Choosing moments to bound the energy of the anion of phenazine in the extended Hubbard model

The neutral parent is C₁₂H₈N₂, with the SMILES c1ccc2nc3ccccc3nc2c1. Its 14 heavy atoms, numbered in that order, have one π orbital each, and the 16 bonds are 1–2–…–14, 1–14, 4–13 and 6–11. The Hamiltonian is H = −t Σ hᵢⱼ + Σ εᵢnᵢ + U Σ nᵢ↑nᵢ↓ + V Σ (nᵢ − 1)(nⱼ − 1), where hᵢⱼ = Σσ (c†ᵢσ cⱼσ + h.c.) hops along a bond. Here t = 1, U = 8 and V = 1 on the bonds, so energies are in units of t. The site energy εᵢ is −0.5 on nitrogens 5 and 12, and 0 elsewhere.

E₀ is the lowest energy of this finite lattice model with 15 π electrons. Which of nine families of constraints raise a lower bound on it most?

Bounds are rounded outwards (lower ones down, upper ones up). Unless stated otherwise, gaps and percentages come from the printed numbers.

The Hückel levels are −2.524, −2, −1.612, −1.474, −1 (twice), −0.585, 0.208, 1 (twice), 1.290, 1.362, 2 and 2.336, so 15 free electrons leave an open shell, with one in the orbital at 0.208, at a total of −20.18. With the interaction, the best determinant found gives E₀ ≤ 1.316, and a matrix-product state of bond dimension 200 gives E₀ ≤ −0.576. Their difference, 1.892, serves as the correlation energy.

A ground state chosen with total Sᶻ = ½ makes the matrix ⟨A†B⟩ positive semidefinite for A, B in any list of operators, and has ⟨A†(Σnᵢ − 15)⟩ = ⟨A†(Sᶻ − ½)⟩ = 0, so the least ⟨H⟩ under these conditions is a lower bound. The first list has 1, cᵢσ, nᵢ, nᵢ↑nᵢ↓, cᵢ↑cᵢ↓, the spins Sᵢ and their adjoints. Averaging over the four permutations of the atoms that preserve H leaves 346 unknown moments, and the bound is −12.957. No state has the optimal moments found. They make atom 1 empty, single and double with probabilities p₀ = 0.000, p₁ = 0.956 and p₂ = 0.044, for which Cauchy–Schwarz limits √(⟨h₁₂⟩² + ⟨h₁,₁₄⟩²) to √(8p₁)(√p₀ + √p₂) = 0.58, yet they have √(1.262² + 1.345²) = 1.84.

At atom 4 the equations of motion are
  [c₄↑, H] = −c₃↑ − c₅↑ − c₁₃↑ + 8n₄↓c₄↑ + φc₄↑,
  [n₄↓c₄↑, H] = 8n₄↓c₄↑ + φn₄↓c₄↑ − (n₄↓c₃↑ − S⁻₄c₃↓ + c†₃↓c₄↑c₄↓) − (n₄↓c₅↑ − S⁻₄c₅↓ + c†₅↓c₄↑c₄↓) − (n₄↓c₁₃↑ − S⁻₄c₁₃↓ + c†₁₃↓c₄↑c₄↓),
where φ = (n₃ − 1) + (n₅ − 1) + (n₁₃ − 1) is the potential of the other atoms.
They suggest some of these nine candidates, each taken together with adjoints, spin-rotated images and i ↔ j:
- Hubbard operators: nᵢ↓cᵢ↑ on the 14 atoms
- bond hops: c†ᵢσ cⱼσ′ on the 16 bonds
- bond pairs: cᵢσ cⱼσ′ on the 16 bonds
- spin-dressed electrons: Sᶻᵢcⱼ↑ + S⁻ᵢcⱼ↓ on the 16 bonds
- charge-dressed electrons: nᵢcⱼ↑ on the 16 bonds
- spin-3/2 operators: S⁺ᵢcⱼ↓ on the 16 bonds
- assisted hops: Σσ (nᵢ,−σ − ½)c†ᵢσ cⱼσ on the 16 bonds
- two-site density matrices: ρ ⪰ 0 on the 16 bonds
- three-site density matrices: ρ ⪰ 0 on the 22 connected triples

Each round tries every candidate left. The table gives the share of the remaining gap that it closes, and the best is kept. A row ends when its family is kept. We stop after four rounds. Figures for sets whose bounds aren't printed use unrounded values.

candidate | round 1 | round 2 | round 3 | round 4
Hubbard operators | 68% | 44%
bond hops | 73% | 32% | 5% | 3%
bond pairs | 48% | 28% | 2% | 1%
spin-dressed electrons | <0.1% | 38% | 30%
charge-dressed electrons | 53% | 17% | 16% | 16%
spin-3/2 operators | <0.1% | 19% | 2% | 1%
assisted hops | 46% | 23% | 9% | 8%
two-site density matrices | 39% | 0% | 0% | 0%
three-site density matrices | 77%

round | added | moments | largest block | seconds for the kept set | E₀ ≥ | gap/correlation energy
1 | three-site density matrices | 1327 | 12 | 4.6 | −3.443 | 152%
2 | Hubbard operators | 1415 | 12 | 5.0 | −2.185 | 85%
3 | spin-dressed electrons | 1927 | 16 | 10 | −1.702 | 60%
4 | charge-dressed electrons | 2831 | 24 | 27 | −1.520 | 50%

The spin-dressed electrons work together with the three-site density matrices: they raise the bound by 0.002 in round 1, but by 1.075 in round 2. Once the three-site density matrices are in, the gain from bond hops falls from 9.016 to 0.927. Leaving one family out of the final set multiplies its gap by 1.49 (three-site density matrices), 1.78 (Hubbard operators), 1.43 (spin-dressed electrons) and 1.19 (charge-dressed electrons).

Here are some uncertified moments of the optima found, beside the symmetry-averaged trial state's.

moment | round 1 | round 2 | round 4 | trial state
⟨n₁⟩ | 1.054 | 1.042 | 1.041 | 1.035
⟨n₃⟩ | 1.072 | 1.058 | 1.050 | 1.050
⟨n₄⟩ | 1.052 | 1.081 | 1.094 | 1.086
⟨n₅⟩ | 1.142 | 1.137 | 1.129 | 1.158
⟨n₁↑n₁↓⟩ | 0.108 | 0.092 | 0.089 | 0.080
⟨n₃↑n₃↓⟩ | 0.125 | 0.107 | 0.098 | 0.092
⟨n₄↑n₄↓⟩ | 0.137 | 0.154 | 0.154 | 0.145
⟨n₅↑n₅↓⟩ | 0.183 | 0.169 | 0.162 | 0.185
⟨h₁₂⟩ | 0.936 | 0.840 | 0.788 | 0.724
⟨h₁,₁₄⟩ | 0.926 | 0.879 | 0.863 | 0.796
⟨h₃₄⟩ | 1.011 | 0.864 | 0.799 | 0.706
⟨h₄₅⟩ | 1.014 | 0.861 | 0.832 | 0.744
⟨h₄,₁₃⟩ | 1.071 | 0.866 | 0.741 | 0.709
⟨S₁·S₂⟩ | −0.384 | −0.365 | −0.347 | −0.348
⟨S₁·S₁₄⟩ | −0.365 | −0.389 | −0.402 | −0.401
⟨S₃·S₄⟩ | −0.363 | −0.340 | −0.297 | −0.272
⟨S₄·S₅⟩ | −0.335 | −0.296 | −0.269 | −0.223

The mean occupations per one-electron orbital, each rounded on its own, are:

level | round 1 | round 2 | round 4 | trial state
−2.524 | 1.731 | 1.764 | 1.797 | 1.741
−2.000 | 1.798 | 1.785 | 1.755 | 1.695
−1.612 | 1.947 | 1.760 | 1.750 | 1.682
−1.474 | 1.751 | 1.802 | 1.683 | 1.583
−1.000 | 1.907 | 1.719 | 1.663 | 1.568
−0.585 | 1.733 | 1.527 | 1.513 | 1.528
0.208 | 1.154 | 0.858 | 0.834 | 1.036
1.000 | 0.319 | 0.499 | 0.512 | 0.530
1.290 | 0.145 | 0.380 | 0.383 | 0.445
1.362 | 0.159 | 0.329 | 0.393 | 0.449
2.000 | 0.092 | 0.222 | 0.293 | 0.342
2.336 | 0.038 | 0.137 | 0.249 | 0.302

With the multipliers checked in interval arithmetic, the families kept give −1.520 ≤ E₀ ≤ −0.576. For other values of V, here is the bracket with the first list and Hubbard operators, and the share of it that one more family closes.

V | 0 | 2 | 4 | 8
E₀ ≤ | 0.025 | −1.404 | −7.484 | −59.093
E₀ ≥ | −2.202 | −7.679 | −20.287 | −71.443
bond hops | 0% | 52% | 66% | 40%
bond pairs | 0% | 0% | 1% | 41%
spin-dressed electrons | 41% | 10% | 0.5% | 3%
charge-dressed electrons | 11% | 59% | 67% | 87%
spin-3/2 operators | 1% | 0.3% | 0.1% | 1%
assisted hops | 3% | 8% | 1% | 14%
two-site density matrices | 13% | 31% | 26% | 64%
three-site density matrices | 41% | 62% | 63% | 96%